Gap of an XYZ ferromagnet at its factorizing field on the anisotropic triangular lattice

Spins ½ sit on the anisotropic triangular lattice (each site has 4 slanted bonds and 2 horizontal bonds). H sums a term h over the bonds: P + 2Q on slanted bonds and 2P + 2Q on horizontal bonds, where P projects on 3|↑↑⟩ − 4|↓↓⟩ and Q on the singlet. Bound the least nonzero level Δ in the limit of large tori.

All bounds are rounded outwards (lower ones down, upper ones up). The percentage width comes from the printed bounds.

In Pauli matrices, h = 3/4 − (37/50)XX′ − (13/50)YY′ − (1/4)ZZ′ − (7/100)(Z + Z′) on slanted bonds and h = 1 − (49/50)XX′ − (1/50)YY′ − (7/50)(Z + Z′) on horizontal bonds. The two uniform products of |↑⟩ ± (√3/2)|↓⟩ have zero energy, and overlap by 1/7 per site.

Upper bounds. Call one ground state's spin 0 and the orthogonal spin 1. Then h on slanted bonds gives 01 the energy 37/25 and 11 the energy 1/25, with amplitude −13/25 for 01 ↔ 10 and −2√3/25 for 01 ↔ 11; h on horizontal bonds gives 01 the energy 49/25 and 11 the energy 2/25, with amplitude −1/25 for 01 ↔ 10 and −4√3/25 for 01 ↔ 11. Waves of a few flips become orthogonal to both ground states on large tori. One flip spread evenly over all sites costs 4 × 24/25 + 2 × 48/25 = 192/25. The normalized uniform waves of one flip, two on slanted bonds and two on horizontal bonds have the matrix [[192/25,−4√6/25,−8√3/25], [−4√6/25,417/25,−26√2/25], [−8√3/25,−26√2/25,396/25]], whose lowest level gives Δ ≤ 7.616. Bloch waves of all configurations within 1, 2, 3 moves of one flip (4, 21, 118 per cell, 0.04 s) give 7.616, 7.613, 7.612, and 99.0% of the best one's weight is on single flips. Allowing up to 5 moves gains nothing in the first 4 digits.

Lower bounds come from H² ≥ γH. In H², products of disjoint bonds are ≥ 0, and adjacent ones obey {h,h′} ≥ −c(h + h′), with c set by the worse parity sector of three spins:
horizontal then horizontal, on ↑↑↑, ↓↓↑, ↓↑↓, ↑↓↓: h + h′ = [[36,−24,0,−24], [−24,57,−25,0], [0,−25,50,−25], [−24,0,−25,57]]/25, {h,h′} = [[648,−1032,1200,−1032], [−1032,1600,−1425,1201], [1200,−1425,1250,−1425], [−1032,1201,−1425,1600]]/625, c = 7/25
horizontal then slanted, on ↓↑↑, ↑↓↑, ↑↑↓, ↓↓↓: h + h′ = [[34,−25,0,−12], [−25,50,−25,0], [0,−25,43,−24], [−12,0,−24,48]]/25, {h,h′} = [[450,−850,913,−684], [−850,1250,−1075,900], [913,−1075,900,−984], [−684,900,−984,1024]]/625, c = 0.3050 ≤ 0.305
slanted then slanted, on ↓↑↑, ↑↓↑, ↑↑↓, ↓↓↓: h + h′ = [[34,−25,0,−12], [−25,50,−25,0], [0,−25,34,−12], [−12,0,−12,32]]/25, {h,h′} = [[450,−850,769,−492], [−850,1250,−850,600], [769,−850,450,−492], [−492,600,−492,512]]/625, c = 319/850
Also h ≤ h² ≤ 2h on slanted bonds and h² = 2h on horizontal bonds. So the weakest bonds, the slanted ones, are left with γ = 1 − 6 × 319/850 − 4 × 0.305 ≈ −2.5, which proves nothing.

Knabe's argument squares the star of bonds at each site, which counts each adjacent pair once and each h² twice. The star of 6 has gap ≥ 1.346. Then each bond is left with γ = 1.346 + 1.346 − 2, and Δ ≥ 0.692.
The triangles of bonds have gap ≥ 2.164 (a root of 625x² − 3975x + 5676). Square each instead, correct the count of h², and pay c for the adjacent pairs left over. Then the weakest bonds, the slanted ones, are left with γ = 2 × 2.164 − 2 − 4 × 319/850 − 2 × 0.305, and Δ ≥ 0.216.

A semidefinite program instead splits H² − γH, sharing out its nearby products and each P and Q among clusters so that every cluster's operator is ≥ 0:
clusters added | shapes so far | unknown weights | Δ ≥ | seconds
three connected sites | 5 | 14 | 2.09 | 0.05
a site with its neighbours and all their mutual bonds | 6 | 43 | 7.49 | 0.3
all connected sets of 4 | 22 | 183 | 7.49 | 0.7
all connected sets of 5 | 77 | 1054 | 7.579 | 3
Without the products of disjoint bonds, the last row would give 3.75.

So 7.579 ≤ Δ ≤ 7.612, a width of 0.43% of the upper bound.